Testing the textbook uncertainty estimate for a Coulomb-plus-quartic potential in five dimensions

(a) A particle in five dimensions has H = −∇² + V with V = 4r⁴ − 1/r (ħ²/2m = 1). E₀ is its lowest energy. The kinetic energy here is at least (25/4)/⟨r²⟩. Let C be the minimum over s > 0 of F = 25/(4s²) + V(s). Prove or refute the claim E₀ ≥ C.
(b) As in (a), with V = 4r⁴ − 6/r.
(c) As in (a), with V = 4r⁴ − 10/r.

Bounds, including those on C, are rounded outwards (lower ones down, upper ones up). Gaps and percentages come from the rounded numbers as printed.

(a) The ground state has no node, so work among radial states. Here ∇²ψ = ψ″ + 4ψ′/r, with weight r⁴.

Jensen's inequality would settle it if V were convex in r², but −1/r is concave in it. Here F = 4s⁴ − 1/s + 25/(4s²), and
  s²(F − 109/12) = 4s⁶ − 109s²/12 − s + 25/4 = (s − 19/20)²(4s⁴ + 38s³/5 + 1083s²/100 + 6859s/500 + 148963/24000) + (s − 4/5)² + 14891s/1200000 + 80357/9600000 ≥ 0
while F(11/12) = 14641/5184 − 12/11 + 900/121 < 9.172. So C is at most that, and at least 109/12 > 9.083.

For real W(r), integrating ‖ψ′ + Wψ‖² by parts gives H = A†A + U, with A = d/dr + W and U = V + div W − W², where div W = W′ + 4W/r (it is enough to treat ψ that vanish near r = 0). As A†A ≥ 0, E₀ ≥ inf U, and a number lies under U if the difference can be written with no negative term. With W = br² + a, U = (4 − b²)r⁴ − 2abr² + 6br − a² + (4a − 1)/r, and inf U is largest near a = 1.09 and b = 1.95. For W = 23r²/12 + 7/6,
  div W = 23r/2 + 14/(3r) and W² = 529r⁴/144 + 161r²/36 + 49/36
  U = 47r⁴/144 − 161r²/36 + 23r/2 − 49/36 + 11/(3r)
  r(U − 153/16) = 47r⁵/144 − 161r³/36 + 23r²/2 − 1573r/144 + 11/3 = (r − 1)²[(r − 3/2)²(47r/144 + 44/27) + r²/432 + 325r/576] + 7r³/72 ≥ 0
so E₀ ≥ 153/16 > 9.562. That exceeds C, so the claim is true here.

Upper bound. The mean energy of any trial state is at least E₀. The state ψ = e^(−a²r²/2) has ⟨rⁿ⁺²⟩/⟨rⁿ⟩ = (n + 5)/(2a²) and ⟨r⟩ = 8/(3√π·a), and kinetic energy 5a²/2. So ⟨H⟩ = 5a²/2 + 35/a⁴ − 4a/(3√π), which has a minimum near a = 1.77, and a = 7/4 gives E₀ ≤ 245/32 + 1280/343 − 7/(3√π) < 10.072.

So 9.562 ≤ E₀ ≤ 10.072, a gap of 6.6% of the kinetic energy (7.75). Numerically (uncertified) E₀ ≈ 9.9989. On the same scale the lower bound misses it by 5.6%, and the upper by 0.94%. C ≈ 9.1303 lies below the numerical E₀ by 11% of that scale.

(b) Jensen's inequality would settle it if V were convex in r², but −6/r is concave in it. Here F = 4s⁴ − 6/s + 25/(4s²), and
  s²(F − 18/5) = 4s⁶ − 18s²/5 − 6s + 25/4 = (s − 7/8)²(4s⁴ + 7s³ + 147s²/16 + 343s/32 + 41593/5120) + 201s/20480 + 9943/327680 ≥ 0
while F(5/6) = 625/324 − 36/5 + 9 = 6041/1620 < 3.73. So C is at most that, and at least 18/5 = 3.6.

The state ψ = e^(−a²r²/2) has ⟨rⁿ⁺²⟩/⟨rⁿ⟩ = (n + 5)/(2a²) and ⟨r⟩ = 8/(3√π·a), and kinetic energy 5a²/2. So ⟨H⟩ = 5a²/2 + 35/a⁴ − 8a/√π, which has a minimum near a = 1.93, and a = 2 gives E₀ ≤ 10 + 35/16 − 16/√π = 195/16 − 16/√π < 3.17. That is less than C, so the claim is false.

A valid lower bound. With W = a, U = 4r⁴ − a² + (4a − 6)/r, and inf U is largest near a = 2.59. For W = 3,
  div W = 12/r and W² = 9
  U = 4r⁴ − 9 + 6/r
  rU = 4r⁵ − 9r + 6 = (r − 5/6)²(4r³ + 20r²/3 + 25r/3 + 199/24) + (209/216)(r − 1/2)² ≥ 0
so E₀ ≥ 0.

So 0.00 ≤ E₀ ≤ 3.17, a gap of 33% of the kinetic energy (9.48). Numerically (uncertified) E₀ ≈ 3.061. On the same scale the lower bound misses it by 32%, and the upper by 1.1%. C ≈ 3.651 lies above the numerical E₀ by 6.2% of that scale.

(c) Jensen's inequality would settle it if V were convex in r², but −10/r is concave in it. Here F = 4s⁴ − 10/s + 25/(4s²), and
  s²(F + 7/6) = 4s⁶ + 7s²/6 − 10s + 25/4 = (s − 5/6)²(4s⁴ + 20s³/3 + 25s²/3 + 250s/27 + 3278/2511) + (10609/1116)(s − 695/927)² ≥ 0
while F(4/5) = 1024/625 − 25/2 + 625/64 < −1.09. So C is at most that, and at least −7/6 > −1.17.

The state ψ = e^(−a²r²/2) has ⟨rⁿ⁺²⟩/⟨rⁿ⟩ = (n + 5)/(2a²) and ⟨r⟩ = 8/(3√π·a), and kinetic energy 5a²/2. So ⟨H⟩ = 5a²/2 + 35/a⁴ − 40a/(3√π), which has a minimum near a = 2.14, and a = 2 gives E₀ ≤ 10 + 35/16 − 80/(3√π) < −2.85. That is less than C, so the claim is false.

A valid lower bound. With W = br² + a, U = (4 − b²)r⁴ − 2abr² + 6br − a² + (4a − 10)/r, and inf U is largest near a = 2.61 and b = 1.45. For W = 73r²/50 + 261/100,
  div W = 219r/25 + 261/(25r) and W² = 5329r⁴/2500 + 19053r²/2500 + 68121/10000
  U = 4671r⁴/2500 − 19053r²/2500 + 219r/25 − 68121/10000 + 11/(25r)
  r(U + 849/250) = 4671r⁵/2500 − 19053r³/2500 + 219r²/25 − 34161r/10000 + 11/25 = (r − 1/3)²[(r − 1)²(4671r/2500 + 22983/60625) + (11163/2425)(r − 2149/2440)²] + (49/8000)(r − 3/7)² ≥ 0
so E₀ ≥ −849/250 > −3.40.

So −3.40 ≤ E₀ ≤ −2.85, a gap of 4.6% of the kinetic energy (12.0). Numerically (uncertified) E₀ ≈ −3.309. On the same scale the lower bound misses it by 0.76%, and the upper by 3.8%. C ≈ −1.098 lies above the numerical E₀ by 18% of that scale.